Low levels of the cubic soft-core Coulomb potential in six dimensions, bounded by tangent power laws

In the continuum in six dimensions, H = −½∇² + V(r) in atomic units, with V(r) = −1/(r³ + 8)^(1/3). A level (n,ℓ) has n radial nodes and angular momentum ℓ. Bound (0,0), (0,1), (1,0), (1,1), (0,3), (2,0), (0,4), (2,1) and (3,0), with errors relative to each level's binding energy.

Bounds are rounded outwards (lower ones down, upper ones up). Errors and gaps come from the printed numbers.

Here V′ = r²/(8 + r³)^(4/3) is positive, and V″ = 2r(1 − 2r³/(8 + r³))/(8 + r³)^(4/3). If V is a convex function of h(r), each tangent c + a h lies below V and bounds every level from below, by min–max. Concavity gives upper bounds. Any contact radius t is valid. The tables round the best t, and give the tangent's a and c, the level in the potential a h, and the bound that results. Errors are measured from the middle of the node count's intervals, in the last table.

For h = −1/r, rV″ + 2V′ = 4r²(1 − r³/(8 + r³))/(8 + r³)^(4/3) is positive, so V is convex in h. Then a = t⁴/(8 + t³)^(4/3) and c = (t³/(8 + t³) − 1)/(8 + t³)^(1/3). The Coulomb levels give E ≥ c − 0.5a²/N², with N = n + ℓ + 2.5. This is best where t³V′ = t⁵/(8 + t³)^(4/3) equals N².
level | N | t | a | c | level of a h | lower | error
(0,0) | 2.5 | 6.5 | 0.9624 | −0.00431 | −0.07410 | −0.0785 | 3.7%
(0,1) | 3.5 | 12.3 | 0.99430 | −0.000348 | −0.040352 | −0.04070 | 0.47%
(1,0) | 3.5 | 12.3 | 0.9943 | −0.00035 | −0.04035 | −0.0407 | 3.8%
(1,1) | 4.5 | 20 | 0.99867 | −0.000050 | −0.024626 | −0.02468 | 0.60%
(0,3) | 5.5 | 30 | 0.9996051 | −0.00000987 | −0.01651587 | −0.0165258 | 0.017%
(2,0) | 4.5 | 20 | 0.99867 | −0.000050 | −0.024626 | −0.02468 | 3.2%
(0,4) | 6.5 | 42 | 0.99985605 | −0.000002571 | −0.011830913 | −0.01183349 | 0.0048%
(2,1) | 5.5 | 30 | 0.999605 | −0.0000099 | −0.0165159 | −0.016526 | 0.53%
(3,0) | 5.5 | 30 | 0.99961 | −0.000010 | −0.016516 | −0.01653 | 2.7%

For h = r³, rV″ − 2V′ = −4r⁵/(8 + r³)^(7/3) is negative, so V is concave in h. Then a = 1/(3(8 + t³)^(4/3)) and c = −(1 + t³/(3(8 + t³)))/(8 + t³)^(1/3). By scaling, E ≤ c + 0.5ε(2a)^(2/5), where ε is a node-count bound for −∇² + r³.
level | ε | t | a | c | level of a h | upper | error
(0,0) | 7.6472 | 9.8 | 0.000035733 | −0.13539 | 0.08397 | −0.0514 | 32%
(0,1) | 10.693 | 16.9 | 4.0773×10⁻⁶ | −0.07882 | 0.04928 | −0.0295 | 27%
(1,0) | 14.416 | 28 | 5.420×10⁻⁷ | −0.04761 | 0.02964 | −0.0179 | 54%
(1,1) | 17.805 | 40 | 1.302×10⁻⁷ | −0.03333 | 0.02069 | −0.0126 | 49%
(0,3) | 17.213 | 37 | 1.778×10⁻⁷ | −0.03603 | 0.02266 | −0.0133 | 20%
(2,0) | 21.715 | 55 | 3.643×10⁻⁸ | −0.02424 | 0.01516 | −0.0090 | 62%
(0,4) | 20.646 | 51 | 4.927×10⁻⁸ | −0.02614 | 0.01626 | −0.0098 | 17%
(2,1) | 25.361 | 71 | 1.312×10⁻⁸ | −0.01878 | 0.01177 | −0.0070 | 57%
(3,0) | 29.432 | 91 | 4.861×10⁻⁹ | −0.01465 | 0.00918 | −0.0054 | 66%

A validated node count gives the true levels. They are shown with the gap between the best bounds above, the uncertified mean radius, and the local power 1 + rV″/V′ there:
level | E between | envelope gap | ⟨r⟩ | power
(0,0) | −0.07574 and −0.07573 | 36% | 8.08 | −0.94
(0,1) | −0.040512 and −0.040511 | 28% | 14.2 | −0.99
(1,0) | −0.03920 and −0.03919 | 58% | 17.3 | −0.99
(1,1) | −0.024534 and −0.024533 | 49% | 26.2 | −1.00
(0,3) | −0.01652306 and −0.01652305 | 20% | 33.0 | −1.00
(2,0) | −0.023914 and −0.023913 | 66% | 29.5 | −1.00
(0,4) | −0.01183293 and −0.01183292 | 17% | 45.5 | −1.00
(2,1) | −0.0164388 and −0.0164387 | 58% | 41.3 | −1.00
(3,0) | −0.016099 and −0.016098 | 69% | 44.7 | −1.00

Of the eight steps between these levels in order of energy, the envelopes prove (0,0) < (0,1).